Certified bond orders and spin densities of a seven-site cluster with nine bonds in the attractive Hubbard model

The seven sites have one orbital each, and the nine bonds are 1–2–…–7, 1–5, 2–7 and 4–6. The Hamiltonian is H = −t Σ hᵢⱼ + U Σ nᵢ↑nᵢ↓, where hᵢⱼ = Σσ (c†ᵢσ cⱼσ + h.c.) hops along a bond. Here t = −1 and U = −4, so energies are in units of |t|.

Consider the lowest state of this finite lattice model with seven electrons and total spin S = Sᶻ = 1/2, or the equal mixture if there are several. We bound its expectation values of 11 local operators X, such as h₁₅, Sᶻ₁, n₂↑n₂↓ and S₄·S₅. A bond's order is ⟨hᵢⱼ⟩/2.

Bounds are rounded outwards (lower ones down, upper ones up, after a tiny safety margin that can shift even round values). Ratios and percentages come from the printed numbers.

The one-electron levels are −1.866, −1.618 (twice), 0.618 (twice), 1.211 and 2.655, so seven free electrons leave an open shell, with one in the two orbitals at 0.618. A Lanczos vector of spin 1/2 over 1225 determinants shows that the lowest doublet has ⟨H⟩ ≤ −17.9135, against −16.9908 for the best determinant found, a correlation energy of 0.9227. So that doublet's ⟨X⟩ lies between the least and greatest values over all moments that obey its ceiling on ⟨H⟩, make ⟨A†B⟩ a positive semidefinite matrix, and have ⟨A†Z⟩ = 0 for Z = Σnᵢ − 7 and the total Sᶻ − 1/2 and S⁺. They are also invariant under the six permutations of the sites that preserve H. A and B run over 1, cᵢσ, nᵢ, nᵢ↑nᵢ↓, cᵢ↑cᵢ↓ and the spins Sᵢ and the families below, together with adjoints, spin-rotated images and i ↔ j.

level | added | moments | ⟨H⟩ ≥ | room under the ceiling | room/correlation energy | seconds for all X
1 | nᵢ↓cᵢ↑ on the 7 sites | 113 | −18.8792 | 0.9657 | 105% | 1.2
2 | c†ⱼ↓cᵢ↑cᵢ↓ on the 9 bonds; nᵢcⱼ↑ on the 9 bonds | 404 | −18.2732 | 0.3597 | 39% | 4.9
3 | c†ᵢσ cⱼσ′ and cᵢσ cⱼσ′ on the 9 bonds; c†ₖ↓cᵢ↑cᵢ↓ on the 12 pairs i, k two bonds apart; nᵢcₖ↑ on the 12 pairs i, k two bonds apart; Sᶻᵢcⱼ↑ + S⁻ᵢcⱼ↓ on the 9 bonds | 1295 | −18.1241 | 0.2106 | 23% | 110
4 | stationarity conditions, ⟨[H, A†B]⟩ = 0, true of any eigenstate, for A and B of the form cᵢ↑ or nᵢ↓cᵢ↑ | 1295 | −18.1204 | 0.2069 | 22% | 120

Each end of each interval on ⟨X⟩ has its own verified certificate.

X | level 1 | level 2 | level 3 | level 4 | symmetry-averaged trial state
h₁₂ | [−1.16, −0.35] | [−1.13, −0.56] | [−1.080, −0.651] | [−1.006, −0.712] | −0.934
h₁₅ | [−1.56, −0.30] | [−1.35, −0.54] | [−1.237, −0.631] | [−1.149, −0.739] | −0.901
h₄₅ | [−1.23, −0.21] | [−1.13, −0.46] | [−1.080, −0.561] | [−0.995, −0.638] | −0.912
h₁₅ − h₁₂ | [−1.00, 0.75] | [−0.65, 0.47] | [−0.493, 0.356] | [−0.395, 0.216] | 0.033
Sᶻ₁ | [−0.06, 0.20] | [−0.003, 0.158] | [0.019, 0.139] | [0.045, 0.104] | 0.086
Sᶻ₂ | [−0.17, 0.37] | [−0.10, 0.25] | [−0.042, 0.199] | [0.013, 0.144] | 0.058
Sᶻ₄ | [−0.05, 0.20] | [−0.007, 0.146] | [0.010, 0.124] | [0.037, 0.101] | 0.061
n₂↑n₂↓ | [−0.01, 0.91] | [0.02, 0.74] | [0.069, 0.638] | [0.129, 0.560] | 0.248
n₄↑n₄↓ | [0.13, 0.70] | [0.23, 0.59] | [0.271, 0.531] | [0.309, 0.500] | 0.393
S₁·S₅ | [−0.22, 0.23] | [−0.19, 0.21] | [−0.102, −0.006] | [−0.081, −0.025] | −0.045
S₄·S₅ | [−0.16, 0.27] | [−0.13, 0.25] | [−0.092, −0.001] | [−0.074, −0.014] | −0.051

No level proves that ⟨h₁₅⟩ > ⟨h₁₂⟩, as in the trial state. Subtracting level 4's intervals of h₁₅ and h₁₂ would give [−0.437, 0.267], 1.15 times as wide as bounding the difference itself. Stationarity narrows the intervals by 24% for n₂↑n₂↓ up to 51% for Sᶻ₁.

A worse trial state raises the ceiling. At level 3 the interval for h₁₂ then grows like this:

ceiling raised by | room | interval | width/√room
0 | 0.2106 | [−1.080, −0.651] | 0.93
0.2 | 0.4106 | [−1.120, −0.523] | 0.93
0.6 | 0.8106 | [−1.151, −0.328] | 0.91
3 | 3.2106 | [−1.155, 0.441] | 0.89

From the first row to the third, the width goes as the room to the power 0.48, near the ½ expected if the least energy at fixed ⟨X⟩ is quadratic in ⟨X⟩.